Ground state of 5 logarithmic charges on the half-line x > −4 beside 2 fixed charges

5 classical unit charges move on the half-line x > −4, with the pair energy −ln|x − x′|. Each also has the energy U(x) = (1/2)x − 3 ln|x + 4| − (3/2) ln|x|, from a uniform field, a charge 3 fixed at −4 and a charge 3/2 fixed at 0. Find the lowest energy E₀, and how many charges lie on each side of 0.

Bounds, including the cost of any other n, are rounded outwards (lower ones down, upper ones up). Gaps come from the printed bounds.

With the order fixed, and the number n of charges left of 0, every term is convex, so the energy lies above its tangent plane and a stationary point is that sector's minimum. Following Stieltjes, let y = Π(x − x_i). The force on x_i from the other mobile charges is y″/(2y′), and must equal U′ = 1/2 − 3/(x + 4) − (3/2)/x. So (x² + 4x)y″ + (−x² + 5x + 12)y′ vanishes at all 5 zeros of y, and is a multiple of y. The leading power fixes the factor as −5x + λ, with λ still free.

Moving −5xy to the left leaves a tridiagonal eigenvalue problem for λ:
1 ↦ 5x
x ↦ 4x² + 5x + 12
x² ↦ 3x³ + 12x² + 32x
x³ ↦ 2x⁴ + 21x³ + 60x²
x⁴ ↦ x⁵ + 32x⁴ + 96x³
x⁵ ↦ 45x⁵ + 140x⁴
The leading minors of λ minus this matrix, by the three-term recursion, are
λ
λ² − 5λ − 60
λ³ − 17λ² − 128λ + 720
λ⁴ − 38λ³ + 49λ² + 4308λ − 4320
λ⁵ − 70λ⁴ + 1073λ³ + 6004λ² − 117600λ
λ⁶ − 115λ⁵ + 4083λ⁴ − 36961λ³ − 394640λ² + 4688880λ + 604800

The last has 6 real roots. Each gives a y with a different n, as isolating its zeros in interval arithmetic shows, so every sector is covered. Σx and E use the unrounded zeros.
λ | Σx | zeros | n | E, at least
−9.775 | 54.775 | 2.402, 5.497, 9.553, 14.899, 22.425 | 0 | −48.7074
−0.128 | 45.128 | −2.1, 4.075, 8.258, 13.666, 21.23 | 1 | −49.211499
10.447 | 34.553 | −2.569, −1.302, 6.514, 12.125, 19.785 | 2 | −46.8109
22.9 | 22.1 | −2.867, −1.871, −0.846, 9.863, 17.821 | 3 | −41.3089
37.451 | 7.549 | −3.081, −2.266, −1.391, −0.587, 14.874 | 4 | −32.3139
54.104 | −9.104 | −3.24, −2.56, −1.809, −1.064, −0.432 | 5 | −19.3410
Each sector attains its E, so −49.211499 ≤ E₀ ≤ −49.211498, with n = 1. Any other n costs at least 0.50 more. For n = 1, y ≈ x⁵ − 45.13x⁴ + 654.9x³ − 3168x² − 218.0x + 20500.

Cluster bounds, for comparison. Averaging over all subsets of m charges, E is 20/(m(m − 1)) times the mean energy of a subset in the weaker field tU, with t = (m − 1)/4. The same equation gives a subset's minimum. The last column is the gap per pair, relative to the unit coupling.
m | t | best positions | minimum | factor | lower bound | gap
2 | 1/4 | 3.791, 18.04 | −5.37164 | 10 | −53.717 | 45%
3 | 1/2 | 3.023, 9.532, 20.265 | −15.28113 | 10/3 | −50.938 | 17%
4 | 3/4 | −2.084, 5.109, 11.197, 20.04 | −29.95896 | 5/3 | −49.932 | 7.2%